Order of two Bloch levels at M in a hexagonal lattice with space group P3̄

A particle in the infinite continuum has H = −∇² + V, with

V = 0.2 C₁ − 0.05 C₂ − 0.05 C₃
C₁ = cos z
C₂ = cos(x − z) + cos(y + z) + cos(x − y + z)
C₃ = cos(2x − y + z) + cos(x − 2y − z) + cos(x + y − z)

The coordinates are the phases bᵢ·r of the cell's reciprocal basis, so ∇² = ∂x² + ∂x∂y + ∂y² + 0.5∂z², with energies in units of ħ²b₁²/2m. Reciprocal vectors G = (h, j, l) have integer entries, and |G|² = h² + hj + j² + 0.5l².

At Bloch vector k = (1/2, 0, 0), sector A is even under (x, y, z) → (−x, −y, −z). Sector B is odd under (−x, −y, −z). Bound their lowest levels, E_A and E_B, and Δ = E_B − E_A.

Bounds are rounded outwards (lower ones down, upper ones up), and each term in a sum's upper bound is rounded up. Percentages, and bounds on Δ for this V, come from the printed numbers.

Term by term V ≥ −(0.2×1 + 0.05×3 + 0.05×3) = −0.5, and subdividing the cell proves V ≥ v = −0.319.

Sector A has symmetrized waves of kinetic energy 0.25, 0.75, 0.75, …, of which 13 are needed.

function | kinetic energy t | mean square
f₁ = cos(x/2) | 0.25 | 1/2
f₂ = cos(x/2 + z) | 0.75 | 1/2
f₃ = cos(x/2 − z) | 0.75 | 1/2
f₄ = cos(x/2 − y + z) | 1.25 | 1/2
f₅ = cos(x/2 − y − z) | 1.25 | 1/2
f₆ = cos(3x/2 − y + z) | 2.25 | 1/2
f₇ = cos(x/2 + y + z) | 2.25 | 1/2
f₈ = cos(x/2 + y − z) | 2.25 | 1/2
f₉ = cos(3x/2 − z) | 2.75 | 1/2
f₁₀ = cos(3x/2 − 2y − z) | 3.75 | 1/2
f₁₁ = cos(x/2 − 2y − z) | 3.75 | 1/2
f₁₂ = cos(5x/2 − y + z) | 5.25 | 1/2
f₁₃ = cos(3x/2 + y − z) | 5.25 | 1/2

C₁f₁ = (1/2) f₂ + (1/2) f₃
C₂f₁ = (1/2) f₃ + (1/2) f₄ + (1/2) f₅ + (1/2) f₆ + (1/2) f₇ + (1/2) f₉
C₃f₁ = (1/2) f₆ + (1/2) f₈ + (1/2) f₁₀ + (1/2) f₁₁ + (1/2) f₁₂ + (1/2) f₁₃
Vf₁ = 0.1 f₂ + 0.075 f₃ − 0.025 f₄ − 0.025 f₅ − 0.05 f₆ − 0.025 f₇ − 0.025 f₈ − 0.025 f₉ − 0.025 f₁₀ − 0.025 f₁₁ − 0.025 f₁₂ − 0.025 f₁₃

So f₁ has energy θ = 0.25, and squared couplings (after normalization) w₂ = 0.1² = 0.01, w₃ = 0.075² = 0.005625, w₄ = 0.025² = 0.000625, w₅ = 0.025² = 0.000625, w₆ = 0.05² = 0.0025, w₇ = 0.025² = 0.000625, w₈ = 0.025² = 0.000625, w₉ = 0.025² = 0.000625, w₁₀ = 0.025² = 0.000625, w₁₁ = 0.025² = 0.000625, w₁₂ = 0.025² = 0.000625 and w₁₃ = 0.025² = 0.000625. Orthogonal to f₁, H ≥ t + v ≥ 0.75 − 0.319 = 0.431. By the Schur complement, any E below 0.431 with Σ w/(t + v − E) ≤ θ − E is a lower bound. At E = 0.182 the sum is 0.015625/0.249 + 0.00125/0.749 + 0.00375/1.749 + 0.000625/2.249 + 0.00125/3.249 + 0.00125/4.749 ≤ 0.0628 + 0.0017 + 0.0022 + 0.0003 + 0.0004 + 0.0003 = 0.0677, and θ − E = 0.068, so E_A ≥ 0.182. Temple's inequality, with variance Σw = 0.02375 and the second level at least 0.431, gives 0.25 − 0.02375/0.181 ≥ 0.118. V averages 0 in f₂, so f₁ + u f₂ has energy (0.25 + 0.2 u + 0.75 u²)/(1 + u²), and u = −0.19 gives E_A ≤ 0.231.

Sector B starts at t = 0.25, 0.75, 0.75, …, of which 13 are needed.

function | t | mean square
g₁ = sin(x/2) | 0.25 | 1/2
g₂ = sin(x/2 + z) | 0.75 | 1/2
g₃ = sin(x/2 − z) | 0.75 | 1/2
g₄ = sin(x/2 − y + z) | 1.25 | 1/2
g₅ = sin(x/2 − y − z) | 1.25 | 1/2
g₆ = sin(3x/2 − y + z) | 2.25 | 1/2
g₇ = sin(x/2 + y + z) | 2.25 | 1/2
g₈ = sin(x/2 + y − z) | 2.25 | 1/2
g₉ = sin(3x/2 − z) | 2.75 | 1/2
g₁₀ = sin(3x/2 − 2y − z) | 3.75 | 1/2
g₁₁ = sin(x/2 − 2y − z) | 3.75 | 1/2
g₁₂ = sin(5x/2 − y + z) | 5.25 | 1/2
g₁₃ = sin(3x/2 + y − z) | 5.25 | 1/2

C₁g₁ = (1/2) g₂ + (1/2) g₃
C₂g₁ = −(1/2) g₃ − (1/2) g₄ + (1/2) g₅ + (1/2) g₆ + (1/2) g₇ + (1/2) g₉
C₃g₁ = −(1/2) g₆ − (1/2) g₈ + (1/2) g₁₀ − (1/2) g₁₁ + (1/2) g₁₂ + (1/2) g₁₃
Vg₁ = 0.1 g₂ + 0.125 g₃ + 0.025 g₄ − 0.025 g₅ − 0.025 g₇ + 0.025 g₈ − 0.025 g₉ − 0.025 g₁₀ + 0.025 g₁₁ − 0.025 g₁₂ − 0.025 g₁₃

Here θ = 0.25, and w₂ = 0.1² = 0.01, w₃ = 0.125² = 0.015625, w₄ = 0.025² = 0.000625, w₅ = 0.025² = 0.000625, w₇ = 0.025² = 0.000625, w₈ = 0.025² = 0.000625, w₉ = 0.025² = 0.000625, w₁₀ = 0.025² = 0.000625, w₁₁ = 0.025² = 0.000625, w₁₂ = 0.025² = 0.000625 and w₁₃ = 0.025² = 0.000625. E must stay below 0.75 − 0.319 = 0.431. At E = 0.153 the sum is 0.025625/0.278 + 0.00125/0.778 + 0.00125/1.778 + 0.000625/2.278 + 0.00125/3.278 + 0.00125/4.778 ≤ 0.0922 + 0.0017 + 0.0008 + 0.0003 + 0.0004 + 0.0003 = 0.0957, and θ − E = 0.097, so E_B ≥ 0.153. Temple's inequality, with variance Σw = 0.03125, gives 0.25 − 0.03125/0.181 ≥ 0.077. V averages 0 in g₃, so g₁ + u g₃ has energy (0.25 + 0.25 u + 0.75 u²)/(1 + u²), and u = −0.24 gives E_B ≤ 0.221.

So far −0.078 ≤ Δ ≤ 0.039, which leaves the order open. Now let P project on a sector's n functions of least kinetic energy, listed above or not. Ritz's upper bound ignores the rest. Schur's lower bound keeps the couplings to them, but lowers V to −0.319 among them. Aronszajn's lowers W = V + 0.319 ≥ 0 to WP(PWP)⁻¹PW, and also bounds the second level, which Temple's inequality needs.

sector | n | Ritz (upper) | Schur | Aronszajn | Temple | (upper − best lower)/splitting | time
A | 1 | 0.250 | 0.182 | 0.192 | 0.118 | 364% | 4 ms
A | 4 | 0.2204 | 0.2150 | 0.2152 | 0.2012 | 33% | 5 ms
A | 15 | 0.21692 | 0.21595 | 0.21596 | 0.21005 | 6.0% | 7 ms
A | 35 | 0.21629 | 0.21602 | 0.21602 | 0.21361 | 1.7% | 11 ms
A | 77 | 0.21603690 | 0.21603658 | 0.21603658 | 0.21603080 | 0.0020% | 22 ms
B | 1 | 0.250 | 0.154 | 0.172 | 0.077 | 490% | 5 ms
B | 4 | 0.2032 | 0.1993 | 0.1994 | 0.1892 | 24% | 5 ms
B | 15 | 0.20102 | 0.20002 | 0.20003 | 0.19442 | 6.2% | 6 ms
B | 35 | 0.20036 | 0.20009 | 0.20009 | 0.19779 | 1.7% | 10 ms
B | 77 | 0.20010582 | 0.20010557 | 0.20010557 | 0.20010135 | 0.0016% | 23 ms

Hence −0.01593133 ≤ Δ ≤ −0.01593076, and B is lower. Among all the levels at this k (uncertified), E_A is band 2 and E_B is band 1.

First-order perturbation theory gives Δ = 0, missing the splitting. Second order gives 0.25 − 0.015625/0.5 − 0.00125/1 − 0.00375/2 − 0.000625/2.5 − 0.00125/3.5 − 0.00125/5 ≈ 0.21477 for A, which is provably too low, by about 8.0% of |Δ|. For B it gives 0.25 − 0.025625/0.5 − 0.00125/1 − 0.00125/2 − 0.000625/2.5 − 0.00125/3.5 − 0.00125/5 ≈ 0.19602, which is provably too low, by about 26% of |Δ|.

By Hellmann–Feynman, ⟨C⟩ is a level's slope in that term's amplitude. Every term has mean 0 in f₁ and g₁. The means in the converged states are uncertified, and the last column is proved.

term | mean in state A | in state B | Δ without the term
C₁ | −0.32 | −0.39 | [0.00126, 0.00127]
C₂ | −0.03 | 0.28 | [−0.000001, 0.000001]
C₃ | 0.06 | 0.04 | [−0.0173, −0.0172]

Removing C₁ reverses the order.